A Lovász matrix for eight Majorana fermions with seven couplings

The γᵢ are Hermitian, with γᵢγⱼ + γⱼγᵢ = 2δᵢⱼ, and act on 16 states, of both fermion parities. A string is a Hermitian product such as iγ₁γ₂, and squares to 1. Enclose the lowest eigenvalue E₀ of
  (a) H = iγ₁γ₇ − 2iγ₂γ₄ + iγ₃γ₅ − γ₂γ₃γ₄γ₆ + 2γ₂γ₃γ₅γ₈ − γ₂γ₄γ₆γ₇ − 3γ₃γ₆γ₇γ₈
  (b) H = −3iγ₁γ₇ + iγ₂γ₄ + 2iγ₃γ₅ + 3γ₂γ₃γ₄γ₆ − 3γ₂γ₃γ₅γ₈ − 3γ₂γ₄γ₆γ₇ + γ₃γ₆γ₇γ₈

Bounds are rounded outwards (lower ones down, upper ones up). Percentages come from the rounded numbers as printed.

(a) These terms anticommute:
  iγ₁γ₇ with γ₂γ₄γ₆γ₇, γ₃γ₆γ₇γ₈
  iγ₂γ₄ with γ₂γ₃γ₅γ₈
  iγ₃γ₅ with γ₂γ₃γ₄γ₆, γ₃γ₆γ₇γ₈
  γ₂γ₃γ₄γ₆ with γ₂γ₄γ₆γ₇
  γ₂γ₃γ₅γ₈ with γ₂γ₄γ₆γ₇
On any set of mutually anticommuting strings P, Σ⟨P⟩² ≤ 1, because the operator Σ⟨P⟩P has the mean Σ⟨P⟩² and squares to that same number. These inequalities can be added with weights. The weighted sets
  3 × {γ₂γ₃γ₄γ₆, γ₂γ₄γ₆γ₇}
  6 × {iγ₂γ₄, γ₂γ₃γ₅γ₈}
  4 × {iγ₃γ₅, γ₃γ₆γ₇γ₈}
  4 × {iγ₁γ₇, γ₃γ₆γ₇γ₈}
add up to 4⟨iγ₁γ₇⟩² + 6⟨iγ₂γ₄⟩² + 4⟨iγ₃γ₅⟩² + 3⟨γ₂γ₃γ₄γ₆⟩² + 6⟨γ₂γ₃γ₅γ₈⟩² + 3⟨γ₂γ₄γ₆γ₇⟩² + 8⟨γ₃γ₆γ₇γ₈⟩² ≤ 17. By Cauchy–Schwarz, with each squared coupling divided by its coefficient in that sum,
  ⟨H⟩² ≤ 17·(1/4 + 4/6 + 1/4 + 1/3 + 4/6 + 1/3 + 9/8) = 493/8,
so E₀ ≥ −7.8502.

The strings γ₂γ₄γ₆γ₇, iγ₁γ₇, γ₃γ₆γ₇γ₈, iγ₃γ₅, γ₂γ₃γ₄γ₆ form an odd cycle in which only neighbours anticommute, so such sets need not be optimal. Write H = Σ hₖPₖ, in the order of H's terms. For a real symmetric N ⪰ 0, the operator Σ NₖₗPₖPₗ is a sum of squares, and the entries of anticommuting pairs drop out of it. With Nₖₗ = −4hₖhₗ for commuting pairs, take N =
  [10, 8, −4, 4, −8, −2, −11]
  [8, 28, 8, −8, −28, −8, −24]
  [−4, 8, 11, −2, −8, 4, −11]
  [4, −8, −2, 18, 8, 15, −12]
  [−8, −28, −8, 8, 28, 8, 24]
  [−2, −8, 4, 15, 8, 18, −12]
  [−11, −24, −11, −12, 24, −12, 46]
It is positive semidefinite, since
  xᵀNx = (4/7)(2x₁ + 7x₂ + 2x₃ − 2x₄ − 7x₅ − 2x₆ − 6x₇)² + (1/378)(54x₁ − 44x₃ + 44x₄ + 2x₆ − 29x₇)² + (1/2619)(97x₃ + 146x₄ + 176x₆ − 203x₇)² + (1/23086)(238x₄ + 259x₆ − 404x₇)² + (3/374)(11x₆ − 6x₇)² + (17/154)x₇².
All cross terms cancel in 4H² + Σ NₖₗPₖPₗ = 4·21 + 159. So H² ≤ 243/4 and E₀ ≥ −9√3/2 ≥ −7.7943.

For an upper bound, start from the uniform mixture with γ₂γ₃γ₄γ₆ = γ₃γ₆γ₇γ₈ = 1, γ₂γ₃γ₅γ₈ = −1. With c = cos θ and s = sin θ, U = exp(iθG/2) has U†PU = cP + i·sPG if P anticommutes with G. Apply U in turn for
  G = γ₃γ₄γ₅γ₈, c₁ = 21/29, s₁ = −20/29
  G = iγ₃γ₇, c₂ = 12/13, s₂ = 5/13
  G = γ₁γ₃γ₆γ₈, c₃ = 24/25, s₃ = −7/25
  G = γ₅γ₆γ₇γ₈, c₄ = 40/41, s₄ = 9/41
Only products of the fixed strings have nonzero means in the starting state, so ⟨iγ₁γ₇⟩ = s₃c₄ = −56/205, ⟨iγ₂γ₄⟩ = −s₁ = 20/29, ⟨iγ₃γ₅⟩ = −c₃s₄ = −216/1025, ⟨γ₂γ₃γ₄γ₆⟩ = c₂c₄ = 480/533, ⟨γ₂γ₃γ₅γ₈⟩ = −c₁c₂ = −252/377, ⟨γ₂γ₄γ₆γ₇⟩ = s₂c₃ = 24/65, ⟨γ₃γ₆γ₇γ₈⟩ = c₃c₄ = 192/205. This gives ⟨H⟩ = −56/205 − 2·(20/29) − 216/1025 − 480/533 + 2·(−252/377) − 24/65 − 3·(192/205) ≤ −7.2796.

Hence −7.7943 ≤ E₀ ≤ −7.2796, a gap of 7.1% of the trial energy's depth below the spectrum's mean (at 0). Numerically (uncertified) E₀ ≈ −7.4152, so the lower bound has 74% of the slack.

(b) The weighted sets
  6 × {iγ₃γ₅, γ₂γ₃γ₄γ₆}
  1 × {γ₂γ₃γ₄γ₆, γ₂γ₄γ₆γ₇}
  4 × {iγ₁γ₇, γ₂γ₄γ₆γ₇}
  3 × {iγ₂γ₄, γ₂γ₃γ₅γ₈}
  4 × {γ₂γ₃γ₅γ₈, γ₂γ₄γ₆γ₇}
  3 × {iγ₁γ₇, γ₃γ₆γ₇γ₈}
add up to 7⟨iγ₁γ₇⟩² + 3⟨iγ₂γ₄⟩² + 6⟨iγ₃γ₅⟩² + 7⟨γ₂γ₃γ₄γ₆⟩² + 7⟨γ₂γ₃γ₅γ₈⟩² + 9⟨γ₂γ₄γ₆γ₇⟩² + 3⟨γ₃γ₆γ₇γ₈⟩² ≤ 21. By Cauchy–Schwarz,
  ⟨H⟩² ≤ 21·(9/7 + 1/3 + 4/6 + 9/7 + 9/7 + 9/9 + 1/3) = 130,
so E₀ ≥ −√130 ≥ −11.4018.

With Nₖₗ = −2hₖhₗ for commuting pairs, take N =
  [37, 6, 12, 18, −18, 8, −9]
  [6, 10, −4, −6, −13, 6, −2]
  [12, −4, 20, 19, 12, 12, 4]
  [18, −6, 19, 34, 18, 4, −6]
  [−18, −13, 12, 18, 39, 0, 6]
  [8, 6, 12, 4, 0, 18, 6]
  [−9, −2, 4, −6, 6, 6, 9]
It is positive semidefinite, since
  xᵀNx = (2/9)(4x₁ + 3x₂ + 6x₃ + 2x₄ + 9x₆ + 3x₇)² + (1/63)(−35x₁ − 12x₂ − 22x₄ + 18x₅ + 21x₇)² + (2/63)(21x₁ − 5x₂ + 10x₃ + 6x₄ − 12x₅)² + (1/1190)(−74x₂ + 101x₃ + 170x₄ + 186x₅)² + (1/186660)(244x₂ − 101x₃ + 69x₅)² + (1/548268)(103x₃ + 321x₅)² + (115/642)x₃².
All cross terms cancel in 2H² + Σ NₖₗPₖPₗ = 2·42 + 167. So H² ≤ 251/2 and E₀ ≥ −√502/2 ≥ −11.2027.

For an upper bound, start from the uniform mixture with γ₂γ₃γ₄γ₆ = −1, iγ₁γ₇ = γ₂γ₃γ₅γ₈ = 1. Apply U in turn for
  G = γ₂γ₄γ₅γ₆, c₁ = 4/5, s₁ = 3/5
  G = γ₁γ₂γ₄γ₆, c₂ = 12/13, s₂ = 5/13
  G = γ₃γ₄γ₅γ₈, c₃ = 40/41, s₃ = −9/41
Then ⟨iγ₁γ₇⟩ = c₂ = 12/13, ⟨iγ₂γ₄⟩ = c₂s₃ = −108/533, ⟨iγ₃γ₅⟩ = −s₁ = −3/5, ⟨γ₂γ₃γ₄γ₆⟩ = −c₁c₂ = −48/65, ⟨γ₂γ₃γ₅γ₈⟩ = c₂c₃ = 480/533, ⟨γ₂γ₄γ₆γ₇⟩ = s₂c₃ = 200/533, ⟨γ₃γ₆γ₇γ₈⟩ = 0. This gives ⟨H⟩ = −3·(12/13) − 108/533 + 2·(−3/5) + 3·(−48/65) − 3·(480/533) − 3·(200/533) = −2094/205 ≤ −10.2146.

Hence −11.2027 ≤ E₀ ≤ −10.2146, a gap of 9.7% of the trial energy's depth below the spectrum's mean (at 0). Numerically E₀ ≈ −10.4791, so the lower bound has 73% of the slack.